A one-dimensional cluster ABC with contact forces

The real line holds one particle A of mass 3, one particle B of mass 2 and a fixed centre C. H = Σpᵢ²/2mᵢ + Σgᵢⱼδ(xᵢ − xⱼ) over three pairs (ħ = 1), where g(AB) = 2, g(AC) = −3 and g(BC) = −2. Is ABC stable, and where is the bottom E of its spectrum?

Decimal bounds, including those on the margin of stability, are rounded outwards (lower ones down, upper ones up). Percentages come from the printed bounds.

A pair of reduced mass μ has the cusp exp(−κ|x|), with κ = −μg: κ(AB) = −2 × 6/5 = −12/5, κ(AC) = 3 × 3 = 9 and κ(BC) = 2 × 2 = 4. So AC is bound at −½ × 9 × 3 = −27/2 and BC is bound at −½ × 4 × 2 = −4.

Share each particle's kinetic energy equally among its attractive pairs (one for A, one for B), which then have reduced masses μ(AC) = 3 and μ(BC) = 2. Dropping the AB repulsion leaves E ≥ −Σμg²/2 = −35/2 = −17.5000.

Barta: E is at least the least Hψ/ψ of any positive ψ. The product ψ of the three cusps cancels every δ, and decays in each gap at the rate a = Σκ of the pairs spanning it. With vᵢ = −∂ᵢ ln ψ/mᵢ, the three orderings up to reflection have
ordering | a | v | Hψ/ψ = −Σ½mv² | probability
ABC | 33/5, 13 | −11/5, −16/5, 0 | −363/50 − 256/25 = −35/2 | 4/53
ACB | 33/5, 8/5 | −11/5, 0, 4/5 | −363/50 − 16/25 = −79/10 | 65/106
BAC | 8/5, 13 | −4/5, −19/5, 0 | −16/25 − 1083/50 = −223/10 | 33/106
The least value, in BAC, proves E ≥ −223/10 = −22.3000. The probabilities go as 1/Πa, and averaging gives E ≤ −6947/530 ≤ −13.1075.

The v need not be a gradient. Squaring ∂ᵢ + mᵢvᵢ proves E ≥ −max Σ½mv² whenever the separation speeds of two neighbours, before and after their exchange, add up to at least −2g: −4 for AB, 6 for AC and 4 for BC. The centre C keeps v = 0. The optimum rounds to this, with v reversed and negated in mirror images.
ordering | v | Σ½mv²
ABC | −1.69, −3.11, 0 | 13.95625
ACB | −2.97, 0, 0.89 | 14.02345
BAC | −0.45, −3.03, 0 | 13.97385
In ACB, for instance, AC has 2.97 + 3.03 = 6 with CAB and CB has 0.89 + 3.11 = 4 with ABC. Hence E ≥ −14.02345.

For an upper bound, let the rate in a gap depend freely on the two groups that it separates: a = 8.1 for A–BC, 1.3 for B–AC and 11.2 for C–AB.
ordering | probability | v | Σ½mv² | contacts Σga
ABC | 0.0631 | −2.7, −1.55, 0 | 13.34 | 16.2 − 22.4 = −6.2
ACB | 0.5437 | −2.7, 0, 0.65 | 11.36 | −24.3 − 2.6 = −26.9
BAC | 0.3932 | −0.65, −3.3, 0 | 16.76 | 2.6 − 33.6 = −31
The unrounded entries give E ≤ −13.6000, and sums of 3, 8 and 24 such functions give −13.7139, −13.7889 and −13.8015 (0.67 s).

Against E ≤ −13.8015, relative gaps are 27% for shared kinetic energy, 62% for Barta and 1.4% for the unrounded v, whose bound is −13.9968 (80 ms). Dropping the AB repulsion lowers that to −17.500. Uncertified, the optimum's multipliers (and the trial state) give probability 0.488 (0.517) to ACB, 0.435 (0.421) to BAC and 0.077 (0.062) to ABC, while ⟨δ⟩ is 0.78 (0.87) for AB, 8.69 (8.79) for AC and 1.73 (1.48) for BC.

Thresholds are −27/2 for B + AC, −4 for A + BC and 0 for C + AB. So ABC is stable, by at least 0.3015 and at most 0.4968, against B + AC.